25 free fermions in an undecomino

· A B C
D E F G
H I · ·
J K · ·

A to K are unit squares. Spinless fermions fill the lowest 25 levels λₙ of the continuum −∇² in their union, which has hard walls. Bound each level and the total energy. Which level is sin πx sin πy?

Bounds are rounded outwards (lower ones down, upper ones up). Gaps and percentages come from the printed bounds.

With area 11, the Li–Yau bound on the sum is 2π×25²/11 ≥ 356.9. Cutting the region into rectangles, and freeing each side that isn't entirely wall, lowers every level. A rectangle's levels are π² times the sum of (half-waves/length)² along x and y:

piece | size | hard on | levels/π²
A | 1×1 | left, top | (1/2)² + (1/2)² = 1/2; (1/2)² + (3/2)² = 5/2; (3/2)² + (1/2)² = 5/2; too high: (3/2)² + (3/2)² = 9/2
BCFG | 2×2 | right, bottom, top | (1/4)² + (1/2)² = 5/16; (3/4)² + (1/2)² = 13/16; (1/4)² + 1 = 17/16; (3/4)² + 1 = 25/16; (5/4)² + (1/2)² = 29/16; (1/4)² + (3/2)² = 37/16; (5/4)² + 1 = 41/16; (3/4)² + (3/2)² = 45/16; too high: (7/4)² + (1/2)² = 53/16
DEHIJK | 2×3 | left, bottom | (1/4)² + (1/6)² = 13/144; (1/4)² + (1/2)² = 5/16; (3/4)² + (1/6)² = 85/144; (1/4)² + (5/6)² = 109/144; (3/4)² + (1/2)² = 13/16; (3/4)² + (5/6)² = 181/144; (1/4)² + (7/6)² = 205/144; (5/4)² + (1/6)² = 229/144; (5/4)² + (1/2)² = 29/16; (3/4)² + (7/6)² = 277/144; (5/4)² + (5/6)² = 325/144; (1/4)² + (3/2)² = 37/16; (3/4)² + (3/2)² = 45/16; (5/4)² + (7/6)² = 421/144; too high: (7/4)² + (1/6)² = 445/144

Hard partitions raise every level:

piece | size | levels/π²
A | 1×1 | 1 + 1 = 2; too high: 1 + 2² = 5
BCFG | 2×2 | (1/2)² + (1/2)² = 1/2; (1/2)² + 1 = 5/4; 1 + (1/2)² = 5/4; 1 + 1 = 2; (1/2)² + (3/2)² = 5/2; (3/2)² + (1/2)² = 5/2; 1 + (3/2)² = 13/4; (3/2)² + 1 = 13/4; (1/2)² + 2² = 17/4; 2² + (1/2)² = 17/4; too high: (3/2)² + (3/2)² = 9/2
DEHIJK | 2×3 | (1/2)² + (1/3)² = 13/36; (1/2)² + (2/3)² = 25/36; 1 + (1/3)² = 10/9; (1/2)² + 1 = 5/4; 1 + (2/3)² = 13/9; 1 + 1 = 2; (1/2)² + (4/3)² = 73/36; (3/2)² + (1/3)² = 85/36; (3/2)² + (2/3)² = 97/36; 1 + (4/3)² = 25/9; (1/2)² + (5/3)² = 109/36; (3/2)² + 1 = 13/4; 1 + (5/3)² = 34/9; (3/2)² + (4/3)² = 145/36; 2² + (1/3)² = 37/9; (1/2)² + 2² = 17/4; too high: 2² + (2/3)² = 40/9

Crouzeix–Raviart levels μₙ on triangles of diameter at most h give 1/λₙ ≤ 1/μₙ + (0.1893h)² (Liu). This proves λ₃₂ ≥ 43.9, which lets the Lehmann–Goerisch method turn 31 piecewise polynomial Ritz functions into lower bounds. Level by level, there are four lower bounds and two upper ones:

n | ≥ cut | ≥ enclosing 4×4 box | ≥ Liu | ≥ Lehmann | ≤ Ritz | ≤ partitioned
1 | 0.89 | 1.23 | 2.97 | 2.9876 | 2.9877 | 3.57
2 | 3.08 | 3.08 | 3.82 | 3.8254 | 3.8255 | 4.94
3 | 3.08 | 3.08 | 5.88 | 5.9144 | 5.9145 | 6.86
4 | 4.93 | 4.93 | 7.58 | 7.6064 | 7.6065 | 10.97
5 | 5.82 | 6.16 | 10.23 | 10.2970 | 10.2971 | 12.34
6 | 7.47 | 6.16 | 11.32 | 11.3793 | 11.3794 | 12.34
7 | 8.01 | 8.01 | 11.45 | 11.5304 | 11.5306 | 12.34
8 | 8.01 | 8.01 | 13.10 | 13.1755 | 13.1756 | 14.26
9 | 10.48 | 10.48 | 13.53 | 13.6110 | 13.6112 | 19.74
10 | 12.40 | 10.48 | 16.26 | 16.3601 | 16.3602 | 19.74
11 | 14.05 | 11.10 | 18.61 | 18.8167 | 18.8168 | 19.74
12 | 15.42 | 12.33 | 19.60 | 19.7392 | 19.7393 | 20.02
13 | 15.69 | 12.33 | 20.06 | 20.2289 | 20.2290 | 23.31
14 | 17.88 | 15.42 | 22.19 | 22.4684 | 22.4686 | 24.68
15 | 17.88 | 15.42 | 22.93 | 23.1615 | 23.1617 | 24.68
16 | 18.98 | 16.03 | 24.27 | 24.5230 | 24.5232 | 26.60
17 | 22.27 | 16.03 | 25.14 | 25.4393 | 25.4395 | 27.42
18 | 22.82 | 17.88 | 27.68 | 27.9824 | 27.9828 | 29.89
19 | 22.82 | 17.88 | 27.80 | 28.0908 | 28.0912 | 32.08
20 | 24.67 | 19.73 | 28.58 | 28.9833 | 28.9837 | 32.08
21 | 24.67 | 20.97 | 29.60 | 29.9661 | 29.9667 | 32.08
22 | 25.29 | 20.97 | 32.29 | 32.7125 | 32.7134 | 37.29
23 | 27.75 | 22.82 | 32.54 | 32.9386 | 32.9399 | 39.76
24 | 27.75 | 22.82 | 36.72 | 37.2530 | 37.2567 | 40.58
25 | 28.85 | 24.67 | 37.01 | 37.5635 | 37.5679 | 41.95

Below, bracketing sums the cut and partitioned columns, and the finer Liu row and the last row sum theirs. The other rows are separate runs. Rows with a polynomial degree use Lehmann–Goerisch and Ritz, on meshes that are plain or graded towards the re-entrant corners. Liu's totals are compared with the last upper bound.

method | size | total ≥ | total ≤ | gap/upper | time
bracketing | 3 and 3 pieces | 390 | 570 | 32% | –
Liu, h = 0.35 | 496 edges | 433.7 | – | 14% | 0.1 s
Liu, h = 0.088 | 8320 edges | 501.1 | – | 1.1% | 2.1 s
degree 2 | 145 functions | no bound, as Ritz value 31 is 46.46 | 535.0 | – | 20 ms
degree 3 | 349 functions | 476 | 509 | 6.5% | 80 ms
degree 3, graded | 553 functions | 483 | 509 | 5.1% | 0.1 s
degree 5, graded | 2181 functions | 506.554 | 506.569 | 0.0030% | 0.4 s

The function sin πx sin πy vanishes on every grid line, so 2π² = 19.739… is an exact level. Only the enclosure of λ₁₂ contains it, so it is that level, and simple. It has 11 nodal domains, where Courant's theorem allows 12.